A one-particle bond with moving nuclei: masses 45, 30 and 1 and charges 1/2, 1/2 and −1

In the 3D continuum (ħ = 1), three particles with masses 45, 30 and 1 and charges 1/2, 1/2 and −1 have
H = p₁²/90 + p₂²/60 + p₃²/2 + 1/(4r₁₂) − 1/(2r₁₃) − 1/(2r₂₃).
E is the bottom of the spectrum at zero total momentum.

Final and intermediate bounds are rounded outwards (lower ones down, upper ones up) unless uncertified, with their coefficients and those of P rounded in the safe direction. The gap comes from the printed bounds.

1. Trial states. Any state's mean energy bounds E from above. With R = r₁₂, take ψ² = Rⁿ exp(−r₁₃ − r₂₃ − (b − 1)R). Integrating out particle 3 leaves R the weight (3 + 3R + R²)Rⁿ⁺²e^(−bR), and a factor 1/r₁₃ replaces the bracket by 3 + 3R. Below, the integrals are in units of n!/bⁿ⁺¹. By parts, ψ = e^(−F) has ⟨pᵢ²⟩ = ⟨∇ᵢ²F⟩/2. With ⟨1/r₂₃⟩ = ⟨1/r₁₃⟩, that gives ⟨p₃²⟩ = ⟨1/r₁₃⟩ and ⟨p₁²⟩ = ⟨p₂²⟩ = ⟨2/r₁₃ + 2(b − 1)/R − n/R²⟩/4. The kinetic energy is T = (37/72)⟨1/r₁₃⟩ + (2(b − 1)⟨1/R⟩ − n⟨1/R²⟩)/144, and the net attraction is V = ⟨1/r₁₃⟩ − (1/4)⟨1/R⟩. The best dilation gives −V²/(4T). A scan up to n = 24 suggests the last of these:
n = 0, b = 1.7: the norm is 6/1.7² + 18/1.7³ + 24/1.7⁴ ≈ 8.61340, and ⟨1/r₁₃⟩ ≈ (6/1.7² + 18/1.7³)/8.61340 ≈ 0.66639 and ⟨1/R⟩ ≈ (3/1.7 + 6/1.7² + 6/1.7³)/8.61340 ≈ 0.58770.
So T ≤ 0.34817, V ≥ 0.51946 and E ≤ −0.51946²/(4·0.34817) ≤ −0.19375.
n = 2, b = 2.8: the norm is 36/2.8² + 180/2.8³ + 360/2.8⁴ ≈ 18.648480, and ⟨1/r₁₃⟩ ≈ (36/2.8² + 180/2.8³)/18.648480 ≈ 0.6859296, ⟨1/R⟩ ≈ (9/2.8 + 36/2.8² + 60/2.8³)/18.648480 ≈ 0.5651591 and ⟨1/R²⟩ ≈ (3 + 9/2.8 + 12/2.8²)/18.648480 ≈ 0.4153099.
So T ≤ 0.36086, V ≥ 0.54463 and E ≤ −0.54463²/(4·0.36086) ≤ −0.20549.
n = 6, b = 5: the norm is 168/5² + 1512/5³ + 5040/5⁴ = 26.88, and ⟨1/r₁₃⟩ ≈ (168/5² + 1512/5³)/26.88 ≈ 0.7, ⟨1/R⟩ ≈ (21/5 + 168/5² + 504/5³)/26.88 ≈ 0.55625 and ⟨1/R²⟩ ≈ (3 + 21/5 + 56/5²)/26.88 ≈ 0.35119.
So T ≤ 0.37600, V ≥ 0.56093 and E ≤ −0.56093²/(4·0.37600) ≤ −0.20920.

2. Fixed nuclei, from below. Dropping p₁² and p₂² can only lower E (Brattsev and Epstein). With r₁ and r₂ for r₁₃ and r₂₃, in units of length 2, E is at least 1/4 times the least value of ε + 0.5/R, where ε is the lowest level of h = −∇²/2 − 1/r₁ − 1/r₂ with centres R apart. Put ξ = (r₁ + r₂)/R, η = (r₂ − r₁)/R, x = η² and ψ = (ξ + c)^σ·e^(−pξ)P(x), with σ = 2R/(2p) − 1. Then hψ/ψ + 2p²/R² = (GP/P − f)/(2r₁r₂), where y = 1/(ξ + c),
f = σ[2pc + σ + 1 − 2(p(c² − 1) + cσ)y + (σ − 1)(c² − 1)y²] and GP = (1 − x)(p²P − 2P′ − 4xP″) + 4xP′.
By Barta's inequality, P > 0 and GP ≥ P·max f prove that h is at least −2p²/R². P comes from the power series, and a polynomial is nonnegative on [0, 1] if its coefficients' running sums are.
R = 0.84, p = 0.738: σ = 1.68/1.476 − 1 ≈ 0.13821, and c = 0.93 gives f ≤ 0.3471 − 0.0079y + 0.0161y² ≤ 0.3474 for 0 < y ≤ 1/1.93. P = 1 + 0.098x has GP − 0.3474P = 0.001244 + 0.062685912x − 0.053375112x² ≥ 0. So R²ε ≥ −1.089288.
R = 1.5, p = 1.19: σ = 3/2.38 − 1 ≈ 0.26050, and c = 0.9 gives f ≤ 0.887 − 0.004y + 0.037y² ≤ 0.896 for 0 < y ≤ 1/1.9. P = 1 + 0.26x + 0.02x² has GP − 0.896P = 0.0001 + 0.039126x + 0.042216x² − 0.028322x³ ≥ 0. So R²ε ≥ −2.8322.
R = 2.3, p = 1.66: σ = 4.6/3.32 − 1 ≈ 0.38554, and c = 0.9 gives f ≤ 1.687 − 0.024y + 0.046y² ≤ 1.688 for 0 < y ≤ 1/1.9. P = 1 + 0.53x + 0.08x² has GP − 1.688P = 0.0076 + 0.030228x + 0.22494x² − 0.220448x³ ≥ 0. So R²ε ≥ −5.5112.

3. Between those distances. R²ε is concave, since in units of R the operator R²h is linear in R. So it lies above its chords, and for U = ε + 0.5/R:
R ≤ 0.50: the united atom gives R²ε ≥ −2R², and U ≥ −1.
0.50 to 0.84: R²ε ≥ 0.367 − 1.734R, so U ≥ 0.367/R² − 1.234/R ≥ −1.038, with the minimum at R ≈ 0.595.
0.84 to 1.5: R²ε ≥ 1.129 − 2.641R, so U ≥ 1.129/R² − 2.141/R ≥ −1.016, with the minimum at R ≈ 1.05.
1.5 to 2.3: R²ε ≥ 2.191 − 3.349R, so U ≥ 2.191/R² − 2.849/R ≥ −0.927, with the minimum at R ≈ 1.54.
R ≥ 2.3: ε rises with R (Lieb and Simon), so U ≥ −5.5112/2.3² ≥ −1.042.
So E ≥ −(1/4)·1.042 = −0.2605.

Result: −0.2605 ≤ E ≤ −0.20920. The gap is 24.5% of the trial state's total binding, 0.20920. The continuum starts with the atom of particles 1 and 3, at −(45/46)·(1/2)²/2 = −45/368. So the system is bound by at least 0.08691, against 0.07146 from n = 0. The exact fixed-nucleus curve, which guided each R and p, would give −0.238 as the lower bound (uncertified).